The ground-state spin of Mn₆Cu as a pair of butterflies sharing a body site

Sites 1, 3…7 are Mn²⁺ (s = 5/2); site 2 is Cu²⁺ (s = 1/2). H = Σ J Sᵢ·Sⱼ over 10 bonds (model values, cm⁻¹):
J = 20 on 1–2, 2–3, 2–4, 2–5, 2–6, 2–7
J = 6 on 1–4, 1–5, 3–6, 3–7
Without diagonalizing, which total spin from 1/2 to 31/2 has the least energy E(S)? M is the total Sᶻ.

Bounds are rounded outwards (lower ones down, upper ones up). Differences and the percentage come from the printed bounds.

Lieb–Mattis fails on the loop 1–2–4–1, with its 3 antiferromagnetic bonds. A best collinear state turns 4, 5, 6, 7 down and frustrates 1–2, 2–3, for an energy −300 + 2×50 = −200 and |M| = 9/2.

S(A) sums the spins on the sites A, and a ⊗ b → c gives the sizes of two spins and of their sum. In a coupled state Sᵢ acts as gᵢS(A) (projection theorem), with g = 1 at first. Joining A to B adds the energy K times the product S(A)·S(B), where K = Σ J gᵢgⱼ over the bonds between them:
  Align S(4,5) to 5: g = 1/2.
  Align S(6,7) to 5: g = 1/2.
  S₃ with S(6,7), 5/2 ⊗ 5 → 5/2: product (8.75 − 8.75 − 30)/2 = −15, K = 2×6×(1/2) = 6, energy −90; g scales by (8.75 − 15)/8.75 = −5/7 and 12/7.
  S₁ with S(4,5), 5/2 ⊗ 5 → 5/2: product (8.75 − 8.75 − 30)/2 = −15, K = 2×6×(1/2) = 6, energy −90; g scales by (8.75 − 15)/8.75 = −5/7 and 12/7.
  S(1,4,5) with S(3,6,7), 5/2 ⊗ 5/2 → 5: product (30 − 8.75 − 8.75)/2 = 6.25, K = 0, energy 0; g scales by 1/2 and 1/2.
  S(1,3…7) with S₂, 5 ⊗ 1/2 → 9/2: product (24.75 − 30 − 0.75)/2 = −3, K = 2×20×(−5/14) + 4×20×(3/7) = 20, energy −60.
So min E ≤ −2×90 − 60 = −240, with S = 9/2. DMRG finds nothing lower, which leaves E(9/2) ≤ −240. Any sector with a lower bound above that is out.

Split H − 32.25M into solvable pieces, whose minima add up to a lower bound. M′ is a piece's own M:
  1.25 S₂·S₄ − 3.75M′ is least at 1/2 ⊗ 5/2 → 2: 1.25×(−1.75) − 3.75×2 = −9.6875; likewise S₂·S₅, S₂·S₆ and S₂·S₇
  4.25 S₁·S(4,5) − 23.5M′ is least at 5/2 ⊗ 5 → 11/2: 4.25×(−1.5) − 23.5×(11/2) = −135.625; likewise S₃·S(6,7)
  17 S₂·S(1,3…7) is least at 1/2 ⊗ 15 → 29/2: 17×(−8) = −136
  0.75 S(1,2,4)² − 3.75M′ is least at spin 3/2: 0.75×3.75 − 3.75×(3/2) = −2.8125; likewise S(1,2,5)², S(2,3,6)² and S(2,3,7)²
  0.25 S(1,2)·S(4,5) − 1.25M′ is least at 3 ⊗ 5 → 4: 0.25×(−11) − 1.25×4 = −7.75; likewise S(2,3)·S(6,7)
Bonds in several pieces get their full J: 17 + 2×1.5 = 20 on 1–2; 4.25 + 1.5 + 0.25 = 6 on 1–4; 17 + 1.5 + 1.25 + 0.25 = 20 on 2–4 (and bonds equivalent by symmetry). The pieces' fields total 23.5 + 2×3.75 + 1.25 = 32.25 on 1, 3…7; 8×3.75 + 2×1.25 = 32.5 on 2. The field in excess on single spins costs at most 0.25×(1/2) = 0.125. Subtract the squares' s(s+1) terms, 54.75. The sum is −4×9.6875 − 2×135.625 − 136 − 4×2.8125 − 2×7.75 − 0.125 − 54.75 = −527.625, so at M = S, E(S) ≥ −527.625 + 32.25S. That reaches −240 at S ≈ 8.92, and excludes S ≥ 19/2.

A moment bound minimizes ⟨H⟩ requiring only ⟨O†O⟩ ≥ 0 for spin polynomials O of a given degree (at degree 3, scalars and vectors on connected sites), and that S² acts as S(S+1) in the moments used. Optimality adds two facts about a sector's lowest state: ⟨[H, Sᵢ·Sⱼ×Sₖ]⟩ = 0, and ⟨[O, [H, O]]⟩ ≥ 0 for O = Σ c Sᵢ·Sⱼ. Certified bounds on E(S) (costs are for S = 9/2), with a dash where one wasn't run:
S | multiplets | degree 1 (7 moments, <0.1 s) ≥ | degree 2 (54, <0.1 s) ≥ | + optimality (54, 0.2 s) ≥ | + degree 3 (135, 0.5 s) ≥ | trial ≤
1/2 | 426 | −240.01 | −200.01 | – | – | –
3/2 | 790 | −258.55 | −210.01 | – | – | –
5/2 | 1050 | −276.24 | −220.01 | – | – | –
7/2 | 1184 | −293.74 | −230.01 | −230.01 | −230.01 | −229.99
9/2 | 1190 | −311.17 | −240.01 | −240.01 | −240.01 | −240.00
11/2 | 1086 | −310.78 | −230.54 | −230.54 | −229.68 | −228.99
13/2 | 910 | −306.05 | −218.04 | – | – | –
15/2 | 705 | −298.30 | −202.53 | – | – | –
17/2 | 504 | −287.55 | −184.03 | – | – | –
The spins not listed are already excluded.

Degree 1 removes none; degree 2 removes S = 1/2 to 7/2 and 11/2 to 17/2. E(9/2) is enclosed to 0.01 cm⁻¹ (0.0042% of 240). So the ground state has S = 9/2, as the collinear state suggests. The lowest level of another spin lies between −230.01 + 240 = 9.99 and −229.99 + 240.01 = 10.02 cm⁻¹ higher.

Uncertified mean ⟨Sᶻᵢ⟩ at M = S = 9/2 in the last relaxation (trial state in brackets): −1.75 (−1.75) on {1,3}, −0.41 (−0.41) on {2}, 2.10 (2.10) on {4,5,6,7}. Over all sites they add up to M, apart from rounding.